Consistent marginals for the spin-½ Heisenberg cross-coupled ladder with four-spin exchange

Each cell n ∈ ℤ has spins aₙ and bₙ of length ½ (ħ = 1), and

H = Σₙ [aₙ·aₙ₊₁ + bₙ·bₙ₊₁ + 2 aₙ·bₙ + 0.5 (aₙ·bₙ₊₁ + bₙ·aₙ₊₁) + (aₙ·bₙ₊₁)(bₙ·aₙ₊₁)].

Bound the ground-state energy per cell, e, by requiring a cluster's density matrix to look translation invariant.

Gaps and percentages come from the printed, rounded numbers, unless stated otherwise.

On the consecutive sites b₁, a₂, b₂, a₃, b₃, a₄ (written b₁…a₄), sharing each term equally among its copies gives

K = (1/2) (a₂·a₃ + a₃·a₄ + b₁·b₂ + b₂·b₃ + a₂·b₃) + a₂·b₂ + a₃·b₃ + (1/6) (b₁·a₂ + b₂·a₃ + b₃·a₄) + (a₂·b₃)(b₂·a₃),

whose translates add up to H. The sectors of K begin at −1.458 for total spin 0 (5 multiplets), −1.478011 for 1 (9), −0.456 for 2 (5) and 1.3125 for 3 (1). So e ≥ −1.47802 (bounds are verified and rounded outwards). Averaged over translations, the true state has the same reduced density matrix (marginal) on b₁…a₃ and b₂…a₄, and minimizing ⟨K⟩ under that condition raises the bound to −1.47589. To see what matters, each row below requires one more operator to have the same mean on all its copies in the cluster. Each was picked for its gain and simplicity, from up to 13 tried at that step.

operator | copies' means in the previous optimal density matrix | e ≥ | part of the full gain so far | lost if only this row is dropped (from unrounded values)
bₙ·aₙ₊₁ | 0.176, 0.156, 0.176 | −1.47723 | 37% | 76%
aₙ·aₙ₊₁ | −0.233, −0.226 | −1.47712 | 42% | 58%
bₙ·bₙ₊₁ | −0.223, −0.235 | −1.47589 | 100% | 58%

The multipliers of these conditions add terms that cancel between translates. Rounded, they give the certificate

K′ = 0.38 a₂·a₃ + 0.62 a₃·a₄ + 0.62 b₁·b₂ + 0.38 b₂·b₃ + a₂·b₂ + a₃·b₃ + 0.5 a₂·b₃ + 0.41 b₁·a₂ − 0.32 b₂·a₃ + 0.41 b₃·a₄ + (a₂·b₃)(b₂·a₃).

The sectors of K′ begin at −1.473 for total spin 0, −1.475921 for 1, −0.454 for 2 and 1.3125 for 3. So e ≥ −1.47593. The last row's −1.47589 uses the multipliers before rounding, in a separate certificate.

On a₁…a₄, equal shares give −1.5174, and equal marginals on a₁…a₃ and a₂…a₄ give −1.4735.

operator | copies' means in the previous optimal density matrix | e ≥ | part of the full gain so far | lost if only this row is dropped (from unrounded values)
aₙ·bₙ | −0.66, −0.56, −0.62 | −1.4823 | 80% | 94%
aₙ·aₙ₊₁ | −0.28, −0.17, −0.28 | −1.4754 | 96% | 18%
bₙ·aₙ₊₂ | −0.092, −0.051 | −1.4740 | 99% | 3%

Rounded, the multipliers of these conditions give

K″ = 0.39 a₁·a₂ + 0.46 a₂·a₃ + 0.15 a₃·a₄ + 0.5 b₁·b₂ + 0.5 b₂·b₃ + 0.095 a₁·b₁ + 1.68 a₂·b₂ + 0.225 a₃·b₃ + 0.25 a₁·b₂ + 0.25 a₂·b₃ + 0.165 b₁·a₂ + 0.17 b₂·a₃ + 0.165 b₃·a₄ + 0.5 (a₁·b₂)(b₁·a₂) + 0.5 (a₂·b₃)(b₂·a₃) − 0.06 b₁·a₃ + 0.06 b₂·a₄.

The sectors of K″ begin at −1.47401 for total spin ½, −1.437 for 3/2, −1.187 for 5/2 and 1.3125 for 7/2. So e ≥ −1.4741. The last row's −1.4740 uses the multipliers before rounding, and the full −1.4735 uses all the conditions, in separate certificates.

Matrix-product states of bond dimension χ give e ≤ −1.363 (χ = 2), −1.4676 (χ = 4), −1.46854 (χ = 8) and −1.46861 (χ = 16 to 32). The best product state found has −0.68750, so the correlation energy is about 0.78111. The table's three lower bounds impose no condition, equal means for the terms of H, and equal marginals. The gap from the third to −1.46861 is given relative to the correlation energy.

best cluster tried of each length | states | no condition | terms of H | marginals | gap | time
a₁…b₂ | 16 | −1.6875 | −1.6875 | −1.6875 | 28% | 0.03 s
a₁…a₃ | 32 | −1.565 | −1.494 | −1.494 | 3.3% | 0.04 s
b₁…a₄ | 64 | −1.47802 | −1.47589 | −1.47589 | 0.93% | 0.04 s
a₁…a₄ | 128 | −1.5174 | −1.4736 | −1.4735 | 0.63% | 0.07 s
a₁…b₄ | 256 | −1.533 | −1.4735 | −1.4735 | 0.63% | 0.1 s
a₁…a₅ | 512 | −1.502 | −1.4702 | −1.46938 | 0.099% | 0.2 s
b₁…a₆ | 1024 | −1.4735 | −1.46925 | −1.46888 | 0.035% | 0.6 s
a₁…a₆ | 2048 | −1.494 | −1.46900 | −1.46886 | 0.032% | 6 s

Hence −1.46886 ≤ e ≤ −1.46861. The lower bound comes from the marginals on a₁…a₆, by a separate certificate that is not printed. On a₁…a₆, operators outside H close 36% of the gap left at −1.46900.

uncertified mean | optimum on 6 spins | on 11 | trial state
aₙ·aₙ₊₁ | −0.228 | −0.207 | −0.206
bₙ·bₙ₊₁ | −0.228 | −0.207 | −0.206
aₙ·bₙ | −0.640 | −0.650 | −0.651
aₙ·bₙ₊₁ | 0.177 | 0.157 | 0.156
bₙ·aₙ₊₁ | 0.165 | 0.157 | 0.156
(aₙ·bₙ₊₁)(bₙ·aₙ₊₁) | 0.088 | 0.088 | 0.089

The optimum has entropy 1.62 bits on b₁…a₄ but 2.02 on b₁…a₃, a drop that no translation-invariant state can have. On a₁…a₆ the drop is 0.37 bits.

With coefficient g on O = (aₙ·bₙ₊₁)(bₙ·aₙ₊₁), equal marginals within a₁…a₅ and freshly optimized trial states with χ ≤ 16 give:

g | e ≥ | e ≤ | product state | gap | ⟨O⟩ at the optimum | in the trial state
0.25 | −1.54312 | −1.54251 | −0.73438 | 0.075% | 0.109 | 0.109
0.5 | −1.51683 | −1.51613 | −0.71875 | 0.088% | 0.102 | 0.102
1 | −1.46938 | −1.46861 | −0.68750 | 0.099% | 0.089 | 0.089
1.5 | −1.42790 | −1.42730 | −0.65625 | 0.078% | 0.078 | 0.077
2 | −1.39203 | −1.39149 | −0.62500 | 0.070% | 0.066 | 0.067